Antiferromagnetic spin-1 bosons on the chain at filling 1

Each site of the infinite chain holds any number of spin-1 bosons, with Cartesian components a, b, c, total number n and total spin S. A site has 2 neighbours.
H = −Σ_⟨ij⟩ K_ij + Σ u_i, with K_ij = a_i†a_j + b_i†b_j + c_i†c_j + h.c. and u = 6n(n − 1) + 1.2(S² − 2n).
Bound e, the lowest energy per site at mean density ⟨n⟩ = 1.

Bounds and percentage ranges are rounded outwards (lower ends down, upper ends up). Gaps and other percentages come from the printed numbers.

Anderson's bound writes H as a sum of overlapping cluster Hamiltonians h, each at least its lowest level. A chemical potential handles the density: replacing u by v = u − 0.3n shifts e by −0.3. Each h conserves N = Σ n, so small N can be diagonalized (levels at or near the minimum are rounded down, to certified floors). For the tail of large N, h is bounded by a sum of one-site floors, since ±K_ij ≤ n_i + n_j, and S² ≥ 0 gives u ≥ −8.4n + 6n².
A bond has h = −K₁₂ + ½(v₁ + v₂). For N = 0…2 the lowest levels are 0, −1.15, −1.1908. For whole n the floor is 3n² − 5.35n ≥ 3.6n − 5.95 on each end, so h ≥ 3.6N − 11.9, which is at least −1.1 from N = 3 on. So e ≥ 0.3 − 1.1908 ≥ −0.891.

Trial states bound e from above. The best Gutzwiller product of one-site states that was found has probabilities P(0), P(1), … ≈ 0.040, 0.920, 0.040, <0.001, … with a condensate amplitude of 0.43. From its unrounded amplitudes, on-site energy 0.3439 and hopping −0.3728 give e ≤ −0.028. Products of clusters of 2 sites, holding 1/2 of the bonds, give −0.259. A pair gas starts from n = 1 everywhere, each site in its lowest state, with energy 0. Exciting a bond to the normalized first-order correction to its two sites costs Δ = 9.6, with matrix element τ = 1.886. Let ψ be the square root of a distribution that excites disjoint bonds with weight y² each, y = 0.18. As ψ ≥ 0 and no off-diagonal element of H is positive, other hops can be dropped, and a bond that is excited with probability w adds at most w(Δ − 2τ/y). The monomer–dimer recursion gives w ≥ 0.02955. With 1 bond per site that adds at most −0.335, so e ≤ −0.335. Matrix-product states of bond dimension 2, 4 and 8 give −0.199, −0.375 and −0.397.

In the table, a cluster's bonds first have equal weights within a class, each with its share of its ends. Then each u, n and bond gets its own weight. The chemical potential is optimized for every entry. Sectors up to the listed N are certified one by one, on symmetric states, which hold the lowest level by Perron–Frobenius. A star is all the bonds at one site. Gaps from the reweighted bounds to −0.397 are relative to T = 0.772, the size of the hopping energy in the matrix-product state.
clusters | sites | N ≤ | states in the largest sector | e ≥ (equal) | e ≥ (reweighted) | gap | seconds
bonds | 2 | 11 | 2184 | −0.891 | −0.891 | 64% | 0.2
stars | 3 | 6 | 1561 | −0.565 | −0.536 | 18% | 0.3
4 consecutive sites | 4 | 9 | 83980 | −0.542 | −0.477 | 10% | 26

Once averaged over the lattice's symmetries, a state has the same ⟨n⟩, ⟨u⟩ and ⟨K⟩ throughout each class, and reweighting exploits that. The optimum of the equally weighted 4 consecutive sites has these uncertified averages:
part | averages | its best share of the class's u or K
α: 2 sites of degree 1 | ⟨n⟩ = 1.00, ⟨u⟩ = 0.39 | 0.08
β: 2 sites of degree 2 | ⟨n⟩ = 1.00, ⟨u⟩ = 0.52 | 0.92
2 bonds α–β | ⟨K⟩ = 1.18 | 0.51
1 bond β–β | ⟨K⟩ = 0.68 | 0.49
After reweighting, ⟨u⟩ = 0.48 on sites and ⟨K⟩ = 0.95 on bonds. Leaving the weights of n, of u or of the bonds unoptimized gives −0.497, −0.517 or −0.528. With all weights free, also making equivalent sites agree on every P(n) up to n = 4 gives −0.474. At the reweighted optimum (−0.477) the 4-site cluster has N = 4, and P(n) ≈ 0.059, 0.882, 0.059, <0.001, … on a site of degree 2, against 0.043, 0.914, 0.043, <0.001, … in the matrix-product state. Thus −0.474 ≤ e ≤ −0.397, and the Gutzwiller bound is too high by 47% to 58% of T.

With the hopping scaled by s, using reweighted stars:
s | e ≥ | Gutzwiller e ≤
1/4 | −0.032 (limited by the tail) | 0.000
1/2 | −0.132 | 0.000
3/4 | −0.302 | 0.000
5/4 | −0.824 | −0.175
3/2 | −1.152 | −0.400
2 | −1.893 | −0.983
As e is concave in s, the true hopping energy at s = 1 is at least (−1.893 + 0.397)/1 = −1.496 and at most (−0.397 + 0.132)/0.5 = −0.53.